Heat-bath dynamics of sequences of 4 letters with forbidden neighbours

Each site of an infinite chain holds one of a, b, c, d. There may be no string bd, ca, db, dc or dd. All allowed configurations have equal weight. At rate 1 each site is redrawn given all the others. Bound the generator's gap Δ in equilibrium.

All bounds are rounded outwards (lower ones down, upper ones up). The percentage width comes from the printed bounds, as does the percentage after “at least”, which is rounded down.

Minus the generator is H = Σhᵢ, with projectors hᵢ = 1 − (conditional average over site i). In each context, with a dot for that site, the odds of a:b:c:d are
1:1:0:1 in a·a
1:1:1:0 in a·b a·c b·b b·c
1:0:1:0 in a·d b·d
1:1:0:0 in b·a
0:1:0:1 in c·a
0:1:1:0 in c·b c·c
Elsewhere its value is forced.
The moves connect all fillings of 2 or more sites, so only constants are invariant.

Path coupling gives Δ ≥ κ if a one-site difference between two copies always heals faster, by κ, than it spreads. The same update rule extends to forbidden configurations, so the copies may pass through those. The difference heals at rate 1, and spreads at the total variation by which it shifts a neighbour's law. When the site beyond is a, b, c, d, that is:
difference | left | right | worst total
a/b | 1/3, 1/3, 1/2, 0 | 1/3, 0, 0, 0 | 5/6
a/c | 1/3, 1/3, 1/2, 0 | 1/3, 1/3, 1/3, 1/2 | 1
a/d | 2/3, 1/2, 1, 0 | 2/3, 2/3, 2/3, 1/2 | 5/3
b/c | 0, 0, 0, 0 | 1/2, 1/3, 1/3, 1/2 | 1/2
b/d | 1/3, 1/3, 1/2, 0 | 1/2, 2/3, 2/3, 1/2 | 7/6
c/d | 1/3, 1/3, 1/2, 0 | 1, 1, 1, 1 | 3/2
So κ = 1 − 5/3 = −2/3, which fails.

H² is H plus anticommutators, and only nearby ones can be negative. They obey {hᵢ,hⱼ} ≥ −c(hᵢ + hⱼ), with c the largest canonical correlation below 1 between the two sites, given the rest. The leading cases, one for each nonzero value:
context | joint weights | c²
a··a | [[1,1,0,1], [1,1,0,0], [0,1,0,1], [1,0,0,0]] | 36x² − 17x + 1 = 0, x = (17 + √145)/72
a··b | [[1,1,1,0], [1,1,1,0], [0,1,1,0], [1,0,0,0]] | 1/3
b··a | [[1,1,0,1], [1,1,0,0], [0,1,0,1], [0,0,0,0]] | (36x − 1)(4x − 1) = 0, x = 1/4
b··b | [[1,1,1,0], [1,1,1,0], [0,1,1,0], [0,0,0,0]] | 1/9
b··d | [[1,0,1,0], [1,0,1,0], [0,0,1,0], [0,0,0,0]] | 1/6
c··a | [[0,0,0,0], [1,1,0,0], [0,1,0,1], [1,0,0,0]] | 16x² − 12x + 1 = 0, x = (3 + √5)/8
c··b | [[0,0,0,0], [1,1,1,0], [0,1,1,0], [1,0,0,0]] | 1/2
So c ≤ 0.81: H² ≥ (1 − 2c)H has coefficient −0.62 and fails.

The transfer matrix on a, b, c, d is [[1,1,1,1], [1,1,1,0], [0,1,1,1], [1,0,0,0]]. From x(x³ − 3x² + 1) = 0 its top eigenvalue is 2.879, with left vector (1, 1.137, 1.137, 0.7422) and right (1, 0.8794, 0.6527, 0.3473). Unrounded, these give P(aa) = 0.1158, P(ab) = 0.1018, P(ac) = 0.0756, P(ad) = 0.0402, P(ba) = 0.1316, P(bb) = 0.1158, P(bc) = 0.0859, P(cb) = 0.1158, P(cc) = 0.0859, P(cd) = 0.0457, P(da) = 0.0859.

Upper bounds. A test function Σₓe^(ikx)uₓ gives Δ ≤ f/S, its Dirichlet form over its variance, per site. Below, [w] is 1 where the string w occurs and 0 elsewhere. For u = [a] − [d] at k = π, f sums probability × rate × |change|² over one direction of each move that contributes: a(b→a) 0.1018 × 1/3 × 1; a(c→a)b 0.03536 × 1/3 × 1; a(c→a)c 0.02624 × 1/3 × 1; a(c→a)d 0.01396 × 1/2 × 1; a(d→a) 0.04020 × 1/3 × 4; a(d→b) 0.04020 × 1/3 × 1; b(b→a)a 0.04572 × 1/2 × 1; b(b→a)b 0.04020 × 1/3 × 1; b(b→a)c 0.02984 × 1/3 × 1; b(c→a)b 0.04020 × 1/3 × 1; b(c→a)c 0.02984 × 1/3 × 1; b(c→a)d 0.01588 × 1/2 × 1; c(d→b) 0.04572 × 1/2 × 1. S is the Fourier sum of the covariances at all distances, and both come from unrounded values. The best few distinct bounds from each length of string, with k the best multiple of π/2 or π/3 for each u:
u | mean | covariance at distance 0, 1, … | k | S | f | Δ ≤
[d] | 0.0859 | 0.0785, −0.00738, 0.00298 | π | 0.0999 | 0.0497 | 0.498
[a] − [c] | 0.0859 | 0.573, 0.119, 0.00275 | 0 | 0.828 | 0.408 | 0.493
[a] − [d] | 0.247 | 0.358, −0.0716, 0.0120 | π | 0.5312 | 0.2288 | 0.431
[c] − [d] | 0.161 | 0.307, 0.0141, 0.00861 | 0 | 0.3556 | 0.1874 | 0.527
[cd] | 0.0457 | 0.0436, −0.00209, −0.00209 | π/2 | 0.04763 | 0.03778 | 0.794
[da] | 0.0859 | 0.0785, −0.00738, 0.00298 | π | 0.0999 | 0.0497 | 0.498
Optimizing u on 2, 3, 4, 5 sites (7, 21, 60, 173 parameters, 0.1 s) gives Δ ≤ 0.301, 0.2748, 0.27387, 0.27382 at k = π.

Lower bounds. Let εₘ be the least nonzero level of m consecutive terms with the worst fixed boundary. Terms more than 1 apart commute, so their products are ≥ 0, and ‖h‖ ≤ 1. Squaring the block and adding its translates, as Knabe did, then gives Δ ≥ (mεₘ − 1)/(m − 1). Gosset and Mozgunov's weights j(m + 1 − j) on the terms give (35/32)(ε₅ − 1/7) at m = 5. A semidefinite program also finds a γ for which H² − γH splits into positive m-term pieces and positive distant products, so Δ ≥ γ.
m | largest matrix | εₘ ≥ | that boundary | Knabe | Gosset–Mozgunov | unknowns in the program | γ | seconds
2 | 9 | 0.1909 | c…a | none | none | 21 | 0.0440 | 0.07
3 | 26 | 0.2135 | c…a | none | none | 258 | 0.262 | 0.1
4 | 75 | 0.2234 | c…a | none | 0.0278 | 2387 | 0.27338 | 3
5 | 216 | 0.2271 | c…a | 0.0338 | 0.0921 | – | not run | 0.1

So 0.27338 ≤ Δ ≤ 0.27382, a width of 0.16% of the upper bound. The level ε₅ ≤ 0.2272, with 34, 49, 12, 4, 1% of its energy on successive terms, lies at least 16% below Δ: the ends put it inside the bulk gap.